Moment hierarchy for the spin-1/2 XY model on a bond-depleted body-centred cubic lattice, J = (1, 1, 1)

Spins 1/2 with Pauli matrices X, Y, Z sit on an infinite body-centred cubic lattice with 1/4 of its bonds removed. Its 3D cell has two sites (A1, A2), and A2(1,0,−1) is A2 shifted by (1,0,−1) cells. Each cell's six bonds form three symmetry classes:
class 1, J₁ = 1: A1–A2, A1–A2(1,0,−1) (making chains)
class 2, J₂ = 1: A1–A2(0,−1,0), A1–A2(1,−1,−1) (making chains)
class 3, J₃ = 1: A1–A2(1,0,0), A1–A2(0,0,−1) (making chains)
H = Σ J (XᵢXⱼ + YᵢYⱼ) counts each bond once. Bound the ground-state energy per site, e.

Bounds and proved ranges are rounded outwards (lower ends down, upper ends up). Gaps and percentages come from the printed numbers.

Let t₁, t₂, t₃ be the means of ⟨XX + YY⟩ over each class. Then e = t₁ + t₂ + t₃. Averaged over spin rotations about z, a bond has ⟨XX⟩ = ⟨YY⟩ = t/2. Squares give a first bound. Products are symmetrized, so that anticommuting strings cancel, and a string outside H is bounded by ±1.
Call A1 site 0 and A2, A2(1,0,−1), A2(0,−1,0), A2(1,−1,−1), A2(1,0,0), A2(0,0,−1) sites 1 to 6, with T₁ = X₀X₁+X₀X₂+Y₀Y₁+Y₀Y₂, T₂ = X₀X₃+X₀X₄+Y₀Y₃+Y₀Y₄ and T₃ = X₀X₅+X₀X₆+Y₀Y₅+Y₀Y₆. For V = 9.2 + T₁ + T₂ + T₃,
  0 ≤ V² = 84.64 + 18.4 T₁ + 18.4 T₂ + 18.4 T₃ + T₁² + 2T₁T₂ + 2T₁T₃ + T₂² + 2T₂T₃ + T₃².
On average T₁ = 2t₁, T₂ = 2t₂, T₃ = 2t₃, T₁² ≤ 12, T₁T₂ ≤ 8, T₁T₃ ≤ 8, T₂² ≤ 12, T₂T₃ ≤ 8 and T₃² ≤ 12, so 36.8 t₁ + 36.8 t₂ + 36.8 t₃ ≥ −168.64.
Multiplying by 0.02717 gives e ≥ −4.58195 + R, with the remainder R = 0.00015 t₁ + 0.00015 t₂ + 0.00015 t₃ (rounded away from zero). Since t₁ ≥ −2, t₂ ≥ −2 and t₃ ≥ −2, R ≥ −0.0009. So e ≥ −4.5829.

Any state bounds e from above. These repeat a unit along the given cell vectors, perhaps with commuting or disjoint gates on top, so that interval arithmetic can evaluate them on the infinite lattice.
optimized unit | repeated by | e ≤
two unentangled spins | (1,0,0) (0,1,0) (0,0,1) | −3 + 10⁻⁶
two spins with 6 commuting gates exp(−iθSᶻSᶻ), one a bond, in local axes | (1,0,0) (0,1,0) (0,0,1) | −3.1457
one 16-site cluster | (2,1,0) (1,−1,1) (0,1,2) | −3.0841
one 16-site cluster joined by four 4-site gates | (1,2,0) (1,0,2) (1,−1,−1) | −3.1224

The matrix ⟨P†Q⟩ over any list of operators is positive semidefinite in every state. A ground state averaged over symmetries keeps its energy, so entries can be equated under translations and 8 point operations, and many vanish or coincide by spin symmetries and time reversal. Optimizing over the remaining entries, or moments, is a semidefinite program, whose dual certificate is verified in interval arithmetic. The list is centred on A1, with 1 included, and reach is the sum of an operator's sites' distances from the centre, in bonds. For example, with A1, A2, A2(0,−1,0), A2(1,0,0) as sites 0 to 3, the matrix's real part includes
P \ Q | X₀ | X₁ | X₂ | iZ₀Y₂ | iZ₀Y₃
X₀ | 1 | (1/2)t₁ | (1/2)t₂ | (1/2)t₂ | (1/2)t₃
X₁ | (1/2)t₁ | 1 | ⟨X₁X₂⟩ | 0 | 0
X₂ | (1/2)t₂ | ⟨X₁X₂⟩ | 1 | −⟨Z₀Z₂⟩ | 0
iZ₀Y₂ | (1/2)t₂ | 0 | −⟨Z₀Z₂⟩ | 1 | ⟨Y₂Y₃⟩
iZ₀Y₃ | (1/2)t₃ | 0 | 0 | ⟨Y₂Y₃⟩ | 1

rung | operators added (how many) | moments | e ≥ | relative gap to −3.1457 | uncertified t₁, t₂, t₃ | seconds
1 | X, Y, Z to reach 1 (21); H's own bond strings to reach 1 (12) | 18 | −4.2427 | 35% | −1.41, −1.41, −1.41 | <0.1
2 | X, Y, Z to reach 2 (87) | 86 | −4.2427 | 35% | −1.41, −1.41, −1.41 | <0.1
3 | other Pauli strings on bonds to reach 1 (42) | 86 | −3.3587 | 6.8% | −1.12, −1.12, −1.12 | <0.1
4 | products of spins two steps apart to reach 2 (333) | 1099 | −3.2462 | 3.2% | −1.08, −1.08, −1.08 | 1
5 | three-spin products to reach 2 (405) | 1099 | −3.2416 | 3.0% | −1.08, −1.08, −1.08 | 2
6 | H's own bond strings to reach 3 (72); other Pauli strings on bonds to reach 3 (252) | 3903 | −3.2285 | 2.6% | −1.08, −1.07, −1.07 | 26
Three-spin products live on connected triples.

Starting from rung 5's −3.2416, each group of operators is either dropped or extended by one shell, and the extensions' gains were used to choose rung 6:
operators | e ≥ if dropped | next reach (how many) | moments | e ≥ if extended
X, Y, Z | −3.2416 | not run | – | –
H's own bond strings | −3.2416 | 3 (72) | 1857 | −3.2402
other Pauli strings on bonds | −3.2436 | 3 (252) | 3116 | −3.2286
products of spins two steps apart | −3.3317 | not run | – | –
three-spin products | −3.2462 | not run | – | –
Dropping products of spins two steps apart costs most, 0.0901 or 94% of that rung's gap. Of the extensions that were run, that of other Pauli strings on bonds gains most, 0.013 or 14% of that rung's gap. Adding other Pauli strings on bonds gained 0.884 at first, but only 0.002 of that is lost by dropping them now.

Rung 6 raises the −4.5829 worked out above to −3.2285, with a separate certificate that isn't printed. So −3.2285 ≤ e ≤ −3.1457, which is 0.1457 to 0.2285 below the unentangled state's −3. Quantum Monte Carlo on 1024 sites at temperature 1/10 gives an uncertified −3.1644 ± 0.0008, 77% of the way from the lower bound to the upper. Minimizing and maximizing a mean under rung 5 and e ≤ −3.1457 bounds it too.
symmetry-averaged mean | rung 6, uncertified | best trial state | proved range
t₁ | −1.081 | −1.049 | −1.209 to −0.900
t₂ | −1.073 | −1.049 | −1.206 to −0.886
t₃ | −1.074 | −1.049 | −1.207 to −0.888
XX on A1–A1(1,0,0) (2 steps) | 0.493 | not run | 0.386 to 0.541
XX on A1–A1(0,1,0) (2 steps) | 0.492 | not run | 0.363 to 0.569
XX on A1–A2(1,−1,0) (3 steps) | −0.492 | not run | −0.602 to −0.272
XX on A1–A2(−1,0,0) (3 steps) | −0.494 | not run | not run
XX on A1–A1(1,1,1) (4 steps) | 0.545 | not run | not run

At other values of J₂, rung 5 and a state with commuting gates, its repeating unit and angles chosen afresh for each row, give these bounds, beside the rung's uncertified means:
J₂ | e ≥ | e ≤ | relative gap | t₁ | t₂ | t₃ | XX on A1–A1(1,0,0)
0.25 | −2.4816 | −2.3909 | 3.8% | −1.13 | −0.92 | −1.13 | 0.49
0.5 | −2.7215 | −2.6344 | 3.3% | −1.11 | −0.99 | −1.11 | 0.49
0.75 | −2.9763 | −2.8865 | 3.1% | −1.10 | −1.04 | −1.10 | 0.49
1.25 | −3.5148 | −3.4105 | 3.1% | −1.07 | −1.11 | −1.06 | 0.49
1.5 | −3.7943 | −3.6800 | 3.1% | −1.05 | −1.13 | −1.05 | 0.48
2 | −4.3682 | −4.2302 | 3.3% | −1.02 | −1.16 | −1.02 | 0.47